Delsarte–Yudin bounds for 34 particles on the sphere S² with the flat-topped repulsion exp(−(r/1.2)⁴)

N = 34 classical particles lie on the unit sphere in ℝ³, and r is the chord between two. The energy E sums exp(−(r/1.2)⁴) over all 561 pairs, and E₀ is its minimum. Particles may coincide.

Bounds are rounded outwards (lower ones down, upper ones up). Gaps and the slack on the trial come from the printed bounds.

Write exp(−(r/1.2)⁴) as f(t), with t = x·y = 1 − r²/2. The zonal polynomials of S² are P₁ = t, P₂ = (3t² − 1)/2, P₃ = (5t³ − 3t)/2, P₄ = (35t⁴ − 30t² + 3)/8, P₅ = (63t⁵ − 70t³ + 15t)/8, … By the addition theorem, each structure factor S_k = 1 + (1/17) Σ_pairs P_k(t) is a sum of squares. For h = Σ c_k P_k,
E = 578 c₀ − 17 h(1) + Σ_pairs (f − h) + 17 Σ_(k≥1) c_k S_k,
so E₀ ≥ 578 c₀ − 17 h(1) if h ≤ f and c₁, c₂, … ≥ 0. Numerically f = 0.319 + 0.568 P₁ + 0.271 P₂ − 0.0438 P₃ − 0.0971 P₄ − 0.0309 P₅ + 0.00637 P₆ + … The negative P₃ term rules out h = f.

Linear programs find h, and interval arithmetic proves h ≤ f. The dual optimum (uncertified) gives a particle w partners at each contact point t, and its first negative S_k shows the least degree worth trying next.
degree | t (w) with w ≥ 0.01 | f(t) | lower bound | next S_k ≤ −0.002 (k ≤ 30) | seconds
1 | −0.03 (33) | 0.129 | 72.3 | S₂ = −15 | 0.05
2 | −1 (4.7), −0.075 (22.8), 1 (5.5) | 0.0004, 0.108, 1 | 134.51 | S₅ = −1.4 | 0.02
5 | −0.984 (5.1), −0.057 (22.6), 1 (5.3) | 0.001, 0.116, 1 | 134.857 | – | 0.04

The best of 300 descents puts the particles on 6 sites, to within r = 0.02: 4 sites holding 6 and 2 sites holding 5. Pairs of sites lie at t = −0.999 (×2), −0.998 (×1), −0.044 (×1), −0.023 (×4), −0.001 (×2), 0.024 (×4), 0.047 (×1). Its S_k start 0.013, 0.028, 0.19, 20, 0.083, 4.2. Its verified energy gives 134.857 ≤ E₀ ≤ 135.680. Random positions average 178.97, so the correlation energy (the amount that the upper bound saves) is 43.29. Relative to the correlation energy, the gap is 146% at degree 1, 2.7% at 2 and 1.9% at 5.

A short certificate is exactly
h = 0.26269 + 0.4833 P₁ + 0.2374 P₂ + 0.0166 P₅,
with h ≤ f proved on 13 subintervals. It has h(1) = 0.99999 against f(1) = 1, so E₀ ≥ 134.834. Its slack on the trial is 0.846. From unrounded values, the S_k supply 28.6% of that, including S₁ (12.3%), S₂ (13.5%) and S₅ (2.8%). The table shares out the rest, assigning the trial's pairs to the nearest local minimum of f − h.
t | P₁, P₂, P₅ | f | h | pairs | share of slack
−0.983 | −0.983, 0.949, −0.76 | 0.00051 | 0.00039 | 96 | 2.6%
−0.057 | −0.057, −0.495, −0.105 | 0.11588 | 0.11585 | 385 | 68.7%
1 | 1, 1, 1 | 1.00000 | 0.99999 | 80 | 0.1%

The same h gives E₀ ≥ 0.131345N² − 0.499995N for every N.
N | lower | trial's sites × occupancy | upper
32 | 118.497 | 2×6 + 4×5 | 119.302
33 | 126.534 | 3×6 + 3×5 | 127.346
34 | 134.834 | 4×6 + 2×5 | 135.680
35 | 143.397 | 5×6 + 1×5 | 144.170
36 | 152.22 | 1×7 + 4×6 + 1×5 | 153.24

Must particles come close? If all pairs have r ≥ r₀, h ≤ f is only needed there, and degree 30 gives E ≥ 134.883 for r₀ = 0.02, E ≥ 135.020 for r₀ = 0.05 and E ≥ 135.995 for r₀ = 0.1. The last exceeds the upper bound, so every ground state has a pair with r < 0.1.